Proving Temple's hypothesis for ¹Σ⁺, ³Σ⁺ and ³Π in NeB¹³⁺ at R = 1 bohr

Two electrons move in the continuum around fixed nuclei: Ne and B are a distance R apart, where R = 1. In atomic units Ĥ = h₁ + h₂ + 1/r₁₂, with h = −∇²/2 − 10/r_Ne − 5/r_B. Energies omit the nuclear repulsion, 50/1 = 50. The point group is C∞v, of whose rotations about the z axis only multiples of 45° are used to sort the states. In each of the sectors ¹Σ⁺ (totally symmetric), ³Σ⁺ and ³Π (transforming like x), the levels are E₀ ≤ E₁ ≤ …, with each multiplet counted once. How much repulsion must a bound on E₁ keep for Temple's inequality to bound E₀?

Bounds are rounded outwards (lower ones and ρ down, upper ones up). Gaps and widths come from the printed numbers, and the gaps are rounded up.

For a normalized ψ of K symmetrized correlated Gaussians, λ = ⟨Ĥ⟩ is an upper bound and r = (Ĥ − λ)ψ is the residual. If λ < ρ ≤ E₁, then (Ĥ − E₀)(Ĥ − ρ) ≥ 0, which gives Temple's E₀ ≥ λ − ‖r‖²/(ρ − λ). Even with half its kinetic energy, h is certified to stay above −116. So with T the electrons' kinetic energy and any s > 0, Ĥ + c ≥ (T + s)/2 for c = 232 + s/2. Dividing the product by Ĥ + c discounts the residual's short wavelengths, and gives the weighted bound E₀ ≥ λ − μ(ρ + c)/(ρ − λ) for a certified μ ≥ 2⟨r|(T + s)⁻¹|r⟩. Both norms are rounded up far enough to cover the rounding of λ.

The states of h below −7.4 are counted by the eigenvalues above 1 of its Birman–Schwinger kernel. Expanding that in 1300 Sturmians, with a bound on the rest, shows that eigenvalue number 19 is at most 0.957, so there are only 18: 8×σ + 4×π + δ. Gaussian orbitals |i⟩ approximate those, and π + 3×σ more, marked °, allow for correlation. Bounds on their residuals prove h ≥ Σ eᵢ|i⟩⟨i| − 7.4(1 − P), where P projects on all 23. These are the main ones used below, with their radius about the centre of charge, their mean inverse distance from each kind of centre (which shows where they sit) and their e:

orbital | √⟨r²⟩ | ⟨1/r_Ne⟩ | ⟨1/r_B⟩ | e
1σ | 0.374 | 10.00 | 1.00 | −55.011
2σ | 0.663 | 1.24 | 4.47 | −23.065
3σ | 0.558 | 2.38 | 2.20 | −17.837
1π | 0.603 | 2.50 | 1.01 | −17.356
4σ | 0.79 | 2.58 | 0.78 | −16.328
2π | 0.88 | 1.24 | 1.53 | −11.682
5σ | 1.1 | 1.02 | 1.29 | −10.345
6σ | 0.94 | 1.40 | 1.59 | −8.879
3π | 1.3 | 1.20 | 0.71 | −8.850
4π | 1.2 | 1.03 | 1.13 | −7.675
5π° | 0.70 | 4.63 | 0.94 | −2.686
9σ° | 0.73 | 3.77 | 4.26 | −1.368
11σ° | 0.76 | 6.61 | 3.86 | 1.888

Without repulsion a configuration has its bare energy, the sum of its e. A state with an electron outside P is only known to lie above −55.011 − 7.4 = −62.411, a ceiling on every bound from these orbitals. Bazley's projection restores part of the repulsion: by Cauchy–Schwarz, 1/r₁₂ is at least the operator that is (Q r₁₂ Q)⁻¹ on a set Q of configurations and 0 elsewhere, so that replacement lowers every level. A bound is set either by an eigenvalue of the matrix inside Q or by something left outside. Q starts from the lowest two configurations. Each later step adds the lowest one outside if that holds the bound down, and otherwise the one that gains most at that step. The first few give a certificate: with their bare energies D on a diagonal and a rounded matrix M ≥ Q r₁₂ Q, completing squares in D + M⁻¹ − x leaves as many negative ones as there are eigenvalues below x. That is done with the exact M⁻¹ and shown rounded, without terms under 0.0005, and rounding M and x can leave it a little below the table's row for the same configurations. The conclusions use each table's last row, and not these short certificates. Each table also shows how far below λ the two bounds on E₀ fall with that ρ, rounded up.

¹Σ⁺ has 11·12/2 (σ⊗σ) + 5·6/2 (π⊗π) + 1·2/2 (δ⊗δ) = 82 configurations. With K = 128 (9.8 s), λ = −103.9207006, ‖r‖² = 45.3, s = 50, c = 257 and μ = 7.06×10⁻⁶.

added to Q | its bare energy | ρ set by | ρ | ρ − λ | Temple gap | weighted gap
nothing |  | 1σ 2σ | −78.08 | 25.8407006 | 1.76 | 0.0000489
(1σ)² | −55.011 − 55.011 = −110.022 | 1σ 2σ | −78.08 | 25.8407006 | 1.76 | 0.0000489
1σ 2σ | −55.011 − 23.065 = −78.076 | Q's matrix | −77.00 | 26.9207006 | 1.69 | 0.0000473
1σ 3σ | −55.011 − 17.837 = −72.848 | Q's matrix | −76.95 | 26.9707006 | 1.68 | 0.0000472
1σ 5σ | −55.011 − 10.345 = −65.356 | Q's matrix | −76.93 | 26.9907006 | 1.68 | 0.0000472
1σ 9σ° | −55.011 − 1.368 = −56.379 | Q's matrix | −76.93 | 26.9907006 | 1.68 | 0.0000472
1σ 11σ° | −55.011 + 1.888 = −53.123 | Q's matrix | −76.93 | 26.9907006 | 1.68 | 0.0000472
all 82 |  | Q's matrix | −76.91 | 27.0107006 | 1.68 | 0.0000471

Dropping the repulsion already gives ρ > λ. For the first three, with x = −76.944:

rows of M | rows of M⁻¹, to four decimals | diagonal of D + M⁻¹ − x
0.220  −0.018  −0.039 | 4.6181  0.1607  0.3359 | −28.4599
−0.018  0.931  −0.198 | 0.1607  1.1565  0.3728 | 0.0245
−0.039  −0.198  0.631 | 0.3359  0.3728  1.7225 | 5.8185

The quadratic form is about −28.460(v₁ − 0.006v₂ − 0.012v₃)² + 5.822(v₃ + 0.064v₂)² + 0.0013v₂². Outside Q nothing is below 1σ 4σ at −71.339, so E₁ ≥ −76.944.

³Σ⁺ has 11·10/2 (σ⊗σ) + 5·4/2 (π⊗π) = 65 configurations. With K = 256 (40 s), λ = −76.905665, ‖r‖² = 33.0, s = 50, c = 257 and μ = 1.95×10⁻⁵.

added to Q | its bare energy | ρ set by | ρ | ρ − λ | Temple gap | weighted gap
nothing |  | 1σ 3σ | −72.85 | 4.055665 | 8.14 | 0.000886
1σ 2σ | −55.011 − 23.065 = −78.076 | 1σ 3σ | −72.85 | 4.055665 | 8.14 | 0.000886
1σ 3σ | −55.011 − 17.837 = −72.848 | 1σ 4σ | −71.34 | 5.565665 | 5.93 | 0.000651
1σ 4σ | −55.011 − 16.328 = −71.339 | Q's matrix | −71.19 | 5.715665 | 5.78 | 0.000634
1σ 6σ | −55.011 − 8.879 = −63.890 | Q's matrix | −71.14 | 5.765665 | 5.73 | 0.000629
1σ 9σ° | −55.011 − 1.368 = −56.379 | Q's matrix | −71.10 | 5.805665 | 5.69 | 0.000625
1σ 11σ° | −55.011 + 1.888 = −53.123 | Q's matrix | −71.06 | 5.845665 | 5.65 | 0.000621
all 65 |  | Q's matrix | −70.96 | 5.945665 | 5.56 | 0.000611

Dropping the repulsion already gives ρ > λ. For the first three, with x = −71.193:

rows of M | rows of M⁻¹, to four decimals | diagonal of D + M⁻¹ − x
0.933  −0.191  −0.017 | 1.1422  0.3389  0.0563 | −5.7408
−0.191  0.650  −0.038 | 0.3389  1.6450  0.1189 | −0.0100
−0.017  −0.038  0.574 | 0.0563  0.1189  1.7517 | 1.6057

The quadratic form is about −5.741(v₁ − 0.059v₂ − 0.010v₃)² + 1.606(v₃ + 0.076v₂)² + 0.0007v₂². Outside Q nothing is below 1σ 5σ at −65.356, so E₁ ≥ −71.193, against the table's −71.19.

³Π has 11·5 (σ⊗π) + 5·1 (π⊗δ) = 60 configurations. With K = 128 (18 s), λ = −70.17632, ‖r‖² = 67.9, s = 50, c = 257 and μ = 0.000178. This ψ also reaches ³Φ, which Bazley's bound puts above −62.411.

added to Q | its bare energy | ρ set by | ρ | ρ − λ | Temple gap | weighted gap
nothing |  | 1σ 2π | −66.70 | 3.47632 | 19.6 | 0.00975
1σ 1π | −55.011 − 17.356 = −72.367 | 1σ 2π | −66.70 | 3.47632 | 19.6 | 0.00975
1σ 2π | −55.011 − 11.682 = −66.693 | Q's matrix | −65.66 | 4.51632 | 15.1 | 0.00755
1σ 5π° | −55.011 − 2.686 = −57.697 | Q's matrix | −65.63 | 4.54632 | 15.0 | 0.00750
1σ 4π | −55.011 − 7.675 = −62.686 | Q's matrix | −65.59 | 4.58632 | 14.9 | 0.00743
4σ 2π | −16.328 − 11.682 = −28.010 | Q's matrix | −65.59 | 4.58632 | 14.9 | 0.00743
4σ 5π° | −16.328 − 2.686 = −19.014 | Q's matrix | −65.59 | 4.58632 | 14.9 | 0.00743
all 60 |  | Q's matrix | −65.57 | 4.60632 | 14.8 | 0.00740

Dropping the repulsion already gives ρ > λ. For the first three, with x = −65.625:

rows of M | rows of M⁻¹, to four decimals | diagonal of D + M⁻¹ − x
0.537  −0.114  −0.080 | 1.9741  0.2675  0.3702 | −4.7679
−0.114  0.999  −0.114 | 0.2675  1.0635  0.2802 | −0.0045
−0.080  −0.114  0.509 | 0.3702  0.2802  2.0856 | 10.0136

The quadratic form is about 10.014(v₃ + 0.037v₁ + 0.028v₂)² − 4.782(v₁ − 0.054v₂)² + 0.0015v₂². Outside Q nothing is below 1σ 3π at −63.861, so E₁ ≥ −65.625.

Below, E₀ is enclosed by λ and the smallest gap. Separate Ritz calculations bound E₁ from above. The width of E₀'s enclosure is given relative to the ionization energy (the ion's ground energy, from a separate trial function, less this level's upper bound: −55.006 + 103.920 = 48.914 for ¹Σ⁺, −55.006 + 76.905 = 21.899 for ³Σ⁺, −55.006 + 70.176 = 15.170 for ³Π).

sector | leading configurations of E₀ → E₁ (uncertified) | E₀ | width | E₁ | E₁ − E₀
¹Σ⁺ | (1σ)² (over 99%) → 1σ 2σ (99%) | [−103.9207477, −103.9207006] | 0.000096% | [−76.91, −76.877] | [27.010, 27.044]
³Σ⁺ | 1σ 2σ (over 99%) → 1σ 3σ (98%) | [−76.906276, −76.905665] | 0.0028% | [−70.96, −70.888] | [5.945, 6.019]
³Π | 1σ 1π (99%) → 1σ 2π (99%) | [−70.18372, −70.17632] | 0.049% | [−65.57, −65.478] | [4.606, 4.706]

The second Ritz value of ψ's Gaussians, −75.452 in ¹Σ⁺ and −65.450 in ³Π, is above E₁ and would be a false ρ. The lowest triplet is ³Σ⁺, as the same methods give ³Π ≥ −70.18372, ³Δ ≥ −63.619 and at least −62.411 in every other sector.